Sturmian bounds for Li₂H₄⁹⁺ as a piece of the body-centred cubic lattice

Nuclei 1–6, of charges 3, 1, 1, 1, 1, 3, are fixed at (0,0,0), (0,2,0), (1,1,1), (1,3,1), (2,2,0) and (3,3,1), in units of 0.5/√3. An electron in ℝ³, at distances r₁, …, r₆ from them, has H = −½Δ − 3/r₁ − 1/r₂ − 1/r₃ − 1/r₄ − 1/r₅ − 3/r₆ in atomic units. We enclose its ground energy E.

Bounds are rounded outwards (lower ones down, upper ones up), and the ratios Mv/v up for E's lower bound and down for its upper one. Gaps and percentages of −E come from the printed bounds.

The point group C₂ makes the sites within {1,6}, {2,4} and {3,5} equivalent. The table gives the distances Rᵢⱼ, the potential of the other charges Zⱼ, and ⟨H⟩ (rounded up) in each nucleus's own 1s orbital. Distances, overlaps and matrices are shown rounded, but used unrounded.
site | to 1 | to 2 | to 3 | to 4 | to 5 | to 6 | Σ Zⱼ/Rᵢⱼ | 1s energy
1 | 0 | 0.577 | 0.5 | 0.957 | 0.816 | 1.26 | 8.39 | −12.4
2 | 0.577 | 0 | 0.5 | 0.5 | 0.577 | 0.957 | 14.1 | −8.00
3 | 0.5 | 0.5 | 0 | 0.577 | 0.5 | 0.816 | 15.4 | −8.22
Site 1 gives E ≤ −12.4, and merging all 10 units of charge gives E ≥ −50.

In the inner product of −½Δ + k²/2, k/rᵢ = Σₙ Pᵢₙ/n, where Pᵢₙ projects on the n² Sturmians of shell n about site i (hydrogen orbitals, all with exponent k). So H ≥ −k²/2 exactly when K = Σ ZᵢPᵢₙ/n is at most k (Birman–Schwinger). Past shell N, replacing 1/n by 1/(N+1) raises K and gives a lower bound on E, while replacing it by 0 gives an upper bound. As Σₙ Pᵢₙ = 1, either leaves a finite matrix.

For N = 1, K ≤ 5 + ½Σ ZᵢPᵢ₁, and that sum's nonzero eigenvalues are those of Mᵢⱼ = S(Rᵢⱼ)Zⱼ, with the overlap S(R) = (1+kR)e^(−kR). For a positive v, the top one lies between the least and greatest (Mv)ᵢ/vᵢ (Collatz–Wielandt). At k = 6.6, S(0.5) = 0.159, S(0.577) = 0.106, S(0.816) = 0.029, S(0.957) = 0.013 and S(1.26) = 0.0023. Here are M, with its columns summed over equivalent sites, and a v:
M | 1,6 | 2,4 | 3,5 | v | Mv/v
1 | 3.007 | 0.120 | 0.188 | 2 | 3.161
2 | 0.359 | 1.159 | 0.265 | 1 | 2.142
3 | 0.563 | 0.265 | 1.159 | 1 | 2.551
So K ≤ 5 + 3.161/2 ≤ 6.6, and E ≥ −21.78.
For the upper bound, K ≥ Σ ZᵢPᵢ₁. At k = 3.9, S(0.5) = 0.420, S(0.577) = 0.342, S(0.816) = 0.173, S(0.957) = 0.113 and S(1.26) = 0.044. Here are M, with its columns summed over equivalent sites, and a v:
M | 1,6 | 2,4 | 3,5 | v | Mv/v
1 | 3.131 | 0.455 | 0.593 | 4 | 3.917
2 | 1.366 | 1.420 | 0.762 | 3 | 4.002
3 | 1.779 | 0.762 | 1.420 | 3 | 4.553
So K reaches 3.917 ≥ 3.9, and E ≤ −7.605.

More shells, with k tuned, give these bounds in interval arithmetic. Only functions invariant under C₂ are needed, as the ground state is positive.
N | functions | tail 10/(N+1) | lower | upper | gap/(−E) | time
1 | 3 | 5 | −21.5 | −7.8 | 94% | 50 ms
2 | 15 | 10/3 | −16.2 | −11.4 | 33% | 30 ms
3 | 42 | 5/2 | −15.1 | −13.5 | 11% | 40 ms
4 | 90 | 2 | −14.77 | −14.22 | 3.8% | 60 ms
6 | 273 | 10/7 | −14.65 | −14.49 | 1.1% | 0.2 s
8 | 612 | 10/9 | −14.618 | −14.550 | 0.47% | 0.9 s
12 | 1950 | 10/13 | −14.602 | −14.578 | 0.16% | 10 s
From N = 8 to 12 the gap falls like N^−2.6. The upper bound passes site 1's −12.4 by N = 3. An uncertified Ritz calculation in 312 Gaussians gives −14.593.

A cut only misprices the weight beyond it. Here, uncertified, are the N = 12 trial state's weights ⟨Pᵢₙ⟩ in percent, the Gaussians' ⟨1/rᵢ⟩ = −∂E/∂Zᵢ, and the same derivative of the N = 2 lower bound.
site | n=1 | 2 | 3 | 4 | 5 | n>5 | ⟨1/rᵢ⟩ | at N=2
1 | 25.4 | 25.4 | 23.9 | 14.2 | 5.5 | 5.6 | 1.84 | 2.80
2 | 22.6 | 42.9 | 22.4 | 6.4 | 2.3 | 3.4 | 1.92 | 2.04
3 | 33.9 | 42.0 | 16.2 | 4.2 | 1.2 | 2.5 | 2.20 | 2.26
So ⟨−½Δ⟩ ≈ −14.59 + 6×1.84 + 2×1.92 + 2×2.20 ≈ 4.7. Cutting only some sites from 8 shells to 2 drops the lower bound from −14.62 to −15.47 for {1,6} (5.8% of −E), −14.76 for {2,4} (0.96%) and −14.72 for {3,5} (0.69%).

Changing the charge of {1,6}, at N = 8:
charge | E
0.75 | [−7.2559, −7.2508]
1.5 | [−9.5384, −9.5286]
2.25 | [−11.974, −11.949]
3 | [−14.618, −14.550]
3.75 | [−17.58, −17.39]
4.5 | [−21.01, −20.58]
E is concave in it, with slope −2⟨1/r₁⟩. So the chords from 3 to 2.25 and 3.75 prove 1.7 ≤ ⟨1/r₁⟩ ≤ 2.02.